Cutting planes from counting electrons and coupling spins: 7 electrons in 6 orbitals of the radical [CH2]C=N with its C1–C2–N–H7 dihedral at 0°

The radical C₂H₄N (SMILES [CH2]C=N, with its heavy atoms numbered from the left), with its C1–C2–N–H7 dihedral at 0°. Bond lengths in Å: C1–C2 1.39; C2–N 1.30; C2–H6 1.09. We keep 7 electrons in 6 localized ROHF/6-31G orbitals of the doublet, and freeze the other 16. Filled in the mean field: 1 = σ(C2–H6), 2 = sp(N), 3 = π(C2–N). Half filled: 4 = p(C1) − p(N). Empty: 5 = π*(C1–C2–N), 6 = σ*(C2–H6).

H = Σ h_pq E_pq + ½ Σ (pq|rs)(E_pq E_rs − δ_qr E_ps), where E_pq = a_p†a_q + b_p†b_q, and a and b annihilate up and down electrons. Our bounds are for this finite model, defined by these rounded integrals, with h_pq = h_qp, (pq|rs) = (qp|rs) = (rs|pq) and all others zero. Repulsion integrals under 3 were replaced by their mean field. All energies are in millihartree.
h11 = −2946, h22 = −2936, h33 = −2765, h44 = −2009, h55 = −2431, h66 = −2031, h12 = −47, h16 = −255, h26 = 30, h34 = 214, h35 = 23, h45 = 339
(11|11) = 697, (11|22) = 277, (11|33) = 371, (11|44) = 270, (11|55) = 418, (11|66) = 645, (22|22) = 758, (22|33) = 434, (22|44) = 273, (22|55) = 419, (22|66) = 280, (33|33) = 452, (33|44) = 321, (33|55) = 457, (33|66) = 369, (44|44) = 450, (44|55) = 350, (44|66) = 269, (55|55) = 493, (55|66) = 415, (66|66) = 647
(13|13) = 17, (15|15) = 28, (16|16) = 160, (23|23) = 31, (24|24) = 16, (25|25) = 31, (26|26) = 7, (34|34) = 71, (35|35) = 121, (36|36) = 11, (45|45) = 78, (56|56) = 20
(11|12) = −15, (11|16) = 10, (11|26) = 18, (11|34) = 7, (11|35) = −111, (11|45) = −20, (22|12) = 10, (22|16) = 34, (22|26) = −43, (22|34) = −125, (22|35) = 116, (22|45) = −122, (33|12) = 6, (33|16) = 74, (33|26) = −7, (33|34) = −52, (33|35) = −4, (33|45) = −63, (44|16) = 41, (44|34) = 53, (44|35) = 13, (44|45) = 64, (55|12) = 4, (55|16) = 95, (55|26) = −5, (55|34) = −30, (55|35) = −34, (55|45) = −46, (66|12) = −13, (66|16) = −5, (66|26) = 20, (66|34) = 5, (66|35) = −105, (66|45) = −21
(12|16) = 9, (12|34) = −3, (12|35) = 4, (13|15) = −21, (13|25) = 3, (13|36) = 12, (13|56) = −16, (15|25) = −5, (15|36) = −15, (15|56) = 21, (16|26) = −7, (16|34) = 3, (16|35) = −39, (16|45) = −6, (23|24) = −21, (23|25) = 29, (23|56) = −3, (24|25) = −21, (25|56) = −5, (26|34) = 10, (26|35) = −14, (26|45) = 9, (34|35) = −50, (34|45) = 68, (35|45) = −28, (36|56) = −14

How far can a lower bound on the energy E of the lowest doublet be raised by linear inequalities that can be derived by hand, with no new matrix conditions? The variational 2-RDM (two-electron reduced density matrix) lower bound, or bootstrap, is a semidefinite program. Its unknowns are the one- and two-body moments (expectation values), and it minimizes ⟨H⟩ under conditions that the true state meets. The moments that it finds, the minimizer, need not be those of any state. They can be taken real, and averaged over spin rotations and the changes of orbitals' signs that leave H unchanged. For an open shell, averaging over rotations makes the program smaller but the bound weaker. We start with the sum rules ⟨N⟩ = 7, ⟨E_pq N⟩ = 7⟨E_pq⟩ and ⟨S²⟩ = ¾, and with ⟨O†O⟩ ≥ 0 for every O that removes two electrons (the P condition), adds two (Q) or moves one (G). At each step we try several further conditions, and keep the cheapest that gains at least half as much as the best.

For orbital 1, say, α1 = a1†a1, β1 = b1†b1, α1′ = 1 − α1, n1 = E11, m1 = 2 − n1, S1 is its spin, and z1, s1 and d1 project on zero, single and double occupation. A configuration lists the number of electrons in each orbital. The upper bound comes from a trial state, here the lowest doublet eigenvector, at −11584.153. Its main configurations, with their weights rounded down, are 222100 90.1%, 221110 4.7%, 220120 2.1%, 221200 1.1%, 022102 0.70%, 220210 0.40%. Numbers are computed in floating point unless they are called proved. Proved bounds are rounded outwards. Unproved energies and gains can be off by 1 in their last digit, as we round them so that they add up. Working uses the printed numbers, an expectation value given without working uses the unrounded moments, and a 0 may be a small number rounded.

Step 1. P, Q and G give −11591.149, which leaves a gap of 6.996. We show a few of the moments, rounded, in units of 10⁻⁴. We mostly pick ones that differ a lot from the trial state's, or that a test below depends on.
moment | meaning | trial state | minimizer
d5 | π*(C1–C2–N) doubly occupied | 229 | 353
d6 | σ*(C2–H6) doubly occupied | 79 | 101
m1n5 | holes in σ(C2–H6) times electrons in π*(C1–C2–N) | 47 | 205
S1·S4 | spin correlation of σ(C2–H6) and orbital 4 | −4 | 45
S4·S6 | spin correlation of orbital 4 and σ*(C2–H6) | −1 | 48
E53² | a pair from π(C2–N) to π*(C1–C2–N) | −2796 | −3134
E61E53 | electrons from σ(C2–H6) to σ*(C2–H6) and from π(C2–N) to π*(C1–C2–N) | 570 | 870
Against the trial state, the minimizer changes the terms of H that move no electrons by +7.00. Among the others, it saves most on moving a pair from π(C2–N) to π*(C1–C2–N) (−4.08), then two electrons from σ(C2–H6) and π(C2–N) to π*(C1–C2–N) and σ*(C2–H6) (−3.22), then a pair from σ(C2–H6) to σ*(C2–H6) (−2.07).

To find the numbered tests, we scan thousands of simple inequalities at the minimizer, and pick a few that it breaks, favouring short ones with a large estimated gain. For contrast, we sometimes add one that it meets.

(1) X = β1′ + β4 + α6 − α1′ − β6 takes integer values, so X(X − 1) ≥ 0.
⟨½X(X − 1)⟩ = ⟨α1′ + β6 − α1′β1′ − α1′β4 + β1′β4 − α1′α6 + β1′α6 + α1′β6 − β1′β6 + β4α6 − β4β6 − α6β6⟩ = 112 + 111 − 107 − 76 + 46 − 109 + 104 + 104 − 109 + 45 − 77 − 101 = −57, which is impossible. The trial state gives 18.5. Mixing in 57/75.5 ≈ 75% of the trial state would repair it, so alone it can close at most that much of the gap.

(2) The spin of orbital 4 can couple to σ*(C2–H6) only while that holds one electron, and S4·S6 is −¾ in a singlet and ¼ in a triplet. So S4·S6 ≤ ¼ s6.
⟨¼ s6 − S4·S6⟩ = ¼(21) − 48 ≈ −43, which is impossible. The trial state gives 6.4.

(3) Let T = S1 + S6, the spin of σ(C2–H6) and σ*(C2–H6), and R = S − T. They must couple to spin ½, so T·S = ½(S² + T² − R²) is 0 if T² = 0, and otherwise has these ranges: T² = ¾, −¼ to ¾; T² = 2, −½ to 1. So T² − T·S ≥ 0.
⟨T·R⟩ = ⟨S1·S2 + S1·S3 + S1·S4 + S1·S5 + S2·S6 + S3·S6 + S4·S6 + S5·S6⟩ = 3 + (−12) + 45 + 22 + (−12) + 17 + 48 + (−14) = 97
With T·S = T² + T·R, ⟨T² − T·S⟩ = ⟨−T·R⟩ = −97, which is impossible. The trial state gives 26. So alone it can close at most 97/123 ≈ 79% of the gap.

(4) Let F be the part of H on σ(C2–H6), orbital 4 and σ*(C2–H6), with the mean field of electrons outside (2 in orbital 2, 2 in orbital 3), which makes h11 = −1667, h44 = −908, h66 = −751, h14 = 0, h16 = −51 and h46 = 0.
Diagonalizing it for each number of electrons and spin that can occur there, and rounding down to eighths, shows that F is at least: (0, 0) 0, (1, ½) −1669.875, (2, 0) −2653.75, (2, 1) −2305.125, (3, ½) −3019.375, (3, 3/2) −2302, (4, 0) −2940.25, (4, 1) −2357.125, (5, ½) −2007.5, (6, 0) −442.
With X = n1 + n4 + n6 − 3 and T = S1 + S4 + S6, it follows that F ≥ L = −3198.625 + 11 X + 247 X² + 239 T². This is a subsystem constraint.
As plain numbers, the minimizer has ⟨F⟩ = −3012.36, ⟨X⟩ = 0.0161, ⟨X²⟩ = 0.0224 and ⟨T²⟩ = 0.7531, so ⟨F − L⟩ = −3012.36 + 3198.625 − 11(0.0161) − 247(0.0224) − 239(0.7531) ≈ 0.56, so it holds. The trial state gives 2.94.

A triangle inequality says that the probabilities of an occupation pattern on three spin orbitals and of its opposite have a nonnegative sum.
A condition's cost is its number of Lagrange multipliers: one for an equation or inequality, and r(r + 1)/2 for each spin block with r rows, which makes 2034 for P, Q and G. Its gain is the rise in the bound when we add it and solve again.
condition | cost | gain
(1) alone | 1 | 0.430
(2) alone | 1 | 0.244
(3) alone | 1 | 0.569
(1), (2) and (3) | 3 | 0.678
(3) for every choice of orbitals | 15 | 0.619
(2) for every choice of orbitals | 30 | 0.924
(1) for every choice of orbitals | 60 | 0.477
all triangle inequalities | 440 | 0.873
We keep (3) alone, and the gap falls to 6.427.

Step 2.
moment | meaning | trial state | minimizer
d5 | π*(C1–C2–N) doubly occupied | 229 | 343
z1 | σ(C2–H6) empty | 80 | 102
S1·S3 | spin correlation of σ(C2–H6) and π(C2–N) | −11 | −25
S4·S6 | spin correlation of orbital 4 and σ*(C2–H6) | −1 | 40
E53² | a pair from π(C2–N) to π*(C1–C2–N) | −2796 | −3218

(5) W = S1·S3 − S1·S5 vanishes unless σ(C2–H6) has an unpaired electron. If only orbital 3 has one too, W ≥ −¾, and if only 5 has, W ≥ −¼. If both have, W is 0 in the quartet and ±½√3 in the doublets. So, rounding down, W ≥ −⅞ s1.
⟨⅞ s1 + S1·S3 − S1·S5⟩ = ⅞(8) + (−25) − 11 = −29, which is impossible. The trial state gives 3.9.

(6) The spin of σ(C2–H6) can't pair fully with π(C2–N) and σ*(C2–H6) at once. They have spin j ≤ 1, and its product with a spin ½ is at least −(j + 1)/2. So S1·(S3 + S6) ≥ −s1.
⟨s1 + S1·S3 + S1·S6⟩ = 8 + (−25) + (−4) = −21, which is impossible. The trial state gives 4.7. So alone it can close at most 21/25.7 ≈ 82% of the gap.

condition | cost | gain
(5) alone | 1 | 0.160
(6) alone | 1 | 0.156
(5) and (6) | 2 | 0.202
(2) for every choice of orbitals | 30 | 0.356
(6) for every choice of orbitals | 60 | 0.216
(5) for every choice of orbitals | 120 | 0.282
all triangle inequalities | 440 | 0.344
We keep (5) and (6), and the gap falls to 6.225.

Step 3.
moment | meaning | trial state | minimizer
d5 | π*(C1–C2–N) doubly occupied | 229 | 338
d6 | σ*(C2–H6) doubly occupied | 79 | 95
m1n6 | holes in σ(C2–H6) times electrons in σ*(C2–H6) | 334 | 403
S1·S4 | spin correlation of σ(C2–H6) and orbital 4 | −4 | 16
E53² | a pair from π(C2–N) to π*(C1–C2–N) | −2796 | −3216

(7) X = α1′ + α2′ − α6 takes integer values, so X(X − 1) ≥ 0.
⟨½X(X − 1)⟩ = ⟨α6 + α1′α2′ − α1′α6 − α2′α6⟩ = 105 + 12 − 102 − 23 = −8, which is impossible. The trial state gives 3.4. So alone it can close at most 8/11.4 ≈ 70% of the gap.

(8) The spin of σ*(C2–H6) can't pair fully with sp(N) and π*(C1–C2–N) at once. They have spin j ≤ 1. So S6·(S2 + S5) ≥ −s6.
⟨s6 + S2·S6 + S5·S6⟩ = 21 + (−15) + (−22) = −16, which is impossible. The trial state gives 8.7. So alone it can close at most 16/24.7 ≈ 65% of the gap.

(9) The spin of orbital 4 can couple to σ(C2–H6) only while that holds one electron. So S1·S4 ≤ ¼ s1.
⟨¼ s1 − S1·S4⟩ = ¼(10) − 16 = −13.5, which is impossible. The trial state gives 9.3. So alone it can close at most 13.5/22.8 ≈ 59% of the gap.

condition | cost | gain
(7) alone | 1 | 0.099
(8) alone | 1 | 0.064
(9) alone | 1 | 0.006
(7), (8) and (9) | 3 | 0.132
(7) for every choice of orbitals | 20 | 0.136
(9) for every choice of orbitals | 30 | 0.156
(2) for every choice of orbitals | 30 | 0.156
(8) for every choice of orbitals | 60 | 0.064
all triangle inequalities | 440 | 0.172
We keep (7) alone, and the gap falls to 6.126.

Step 4.
moment | meaning | trial state | minimizer
d5 | π*(C1–C2–N) doubly occupied | 229 | 340
d6 | σ*(C2–H6) doubly occupied | 79 | 95
m3n5 | holes in π(C2–N) times electrons in π*(C1–C2–N) | 1457 | 1653
S3·S4 | spin correlation of π(C2–N) and orbital 4 | −209 | −146
E53² | a pair from π(C2–N) to π*(C1–C2–N) | −2796 | −3215
Against the trial state, the minimizer changes the terms of H that move no electrons by +4.54. Among the others, it saves most on moving a pair from π(C2–N) to π*(C1–C2–N) (−5.06), then two electrons from σ(C2–H6) and π(C2–N) to π*(C1–C2–N) and σ*(C2–H6) (−2.59).

(10) X = β4 + β5 − α2′ − β3′ takes integer values, so X(X − 1) ≥ 0.
⟨½X(X − 1)⟩ = ⟨α2′ + β3′ + α2′β3′ − α2′β4 − α2′β5 − β3′β4 − β3′β5 + β4β5⟩ = 29 + 565 + 8 − 24 − 22 − 380 − 387 + 200 = −11, which is impossible. The trial state gives 6.6. So alone it can close at most 11/17.6 ≈ 62% of the gap.

(11) W = 3 S5·S6 − S4·S6 vanishes unless σ*(C2–H6) has an unpaired electron. If only orbital 5 has one too, W ≥ −9/4, and if only 4 has, W ≥ −¼. If both have, W is ½ in the quartet and −½ ± ½√13 in the doublets. So, rounding down, W ≥ −(19/8) s6.
⟨(19/8) s6 + 3 S5·S6 − S4·S6⟩ = (19/8)(20) + 3(−26) − 16 = −46.5, which is impossible. The trial state gives 19.9. So alone it can close at most 46.5/66.4 ≈ 70% of the gap.

condition | cost | gain
(10) alone | 1 | 0.110
(11) alone | 1 | 0.016
(2) for every choice of orbitals | 30 | 0.097
(11) for every choice of orbitals | 120 | 0.026
all triangle inequalities | 440 | 0.073
We keep (10) alone, and the gap falls to 6.016.

Step 5.
moment | meaning | trial state | minimizer
d6 | σ*(C2–H6) doubly occupied | 79 | 96
S3·S4 | spin correlation of π(C2–N) and orbital 4 | −209 | −140
S4·S5 | spin correlation of orbital 4 and π*(C1–C2–N) | −269 | −200
S5·S6 | spin correlation of π*(C1–C2–N) and σ*(C2–H6) | −12 | −25
E53² | a pair from π(C2–N) to π*(C1–C2–N) | −2796 | −3227

(12) W = 2 S5·S6 − S3·S6 vanishes unless σ*(C2–H6) has an unpaired electron. If only orbital 5 has one too, W ≥ −3/2, and if only 3 has, W ≥ −¼. If both have, W is ¼ in the quartet and −¼ ± ½√7 in the doublets. So, rounding down, W ≥ −(13/8) s6.
⟨(13/8) s6 + 2 S5·S6 − S3·S6⟩ = (13/8)(18) + 2(−25) − 9 = −29.75, which is impossible. The trial state gives 11.2. So alone it can close at most 29.75/40.95 ≈ 73% of the gap.

(13) The spin of π*(C1–C2–N) can couple to σ*(C2–H6) only while that holds one electron. So S5·S6 ≥ −¾ s6.
⟨¾ s6 + S5·S6⟩ = ¾(18) + (−25) = −11.5, which is impossible. The trial state gives 5.5. So alone it can close at most 11.5/17 ≈ 68% of the gap.

condition | cost | gain
(12) alone | 1 | 0.026
(13) alone | 1 | 0.027
(12) and (13) | 2 | 0.029
(13) for every choice of orbitals | 30 | 0.027
(2) for every choice of orbitals | 30 | 0.103
(12) for every choice of orbitals | 120 | 0.039
all triangle inequalities | 440 | 0.063
We keep (2) for every choice of orbitals, and the gap falls to 5.913.

Erdahl's T1 condition is ⟨O†O + OO†⟩ ≥ 0 for any sum O of products of three annihilators. The three-body terms cancel. T2 is like T1, but for products of a creator followed by two annihilators. T2′ extends T2 by letting each of its two squares add its own single annihilators, on any of the same orbitals, to O.
These five additions cost 35, and close 15% of the gap. Leaving out each addition in turn would lose 0.000, 0.050, 0.064, 0.116 and 0.103. So (3) could now be dropped. For comparison, P, Q and G would leave 1.475 with all of T1 at a cost of 2695, or 0.073 with all of T2′ at a cost of 30201. On top of all of T2′, our inequalities would add next to nothing.

For the member of the multiplet with Sz = S, which S₊ annihilates, instead of the average over rotations, P, Q and G alone would cost 5772 and leave an energy gap of 2.785.

For the conditions that we kept, the Lagrange multipliers write H as a constant plus terms with nonnegative expectation values (a sum-of-squares certificate, too long to print). Rounding them and the trial state, checking in exact arithmetic and rounding the result outwards proves −11590.067 ≤ E ≤ −11584.152.
Evaluating the certificate in the trial state shows where the remaining gap is, rounded so as to add up: 0.571 in P, 0.983 in Q, 3.957 in G, 0.030 in (5) and (6), 0.087 in (7), 0.100 in (10) and 0.185 in (2) for every choice of orbitals. The other condition has under 0.001.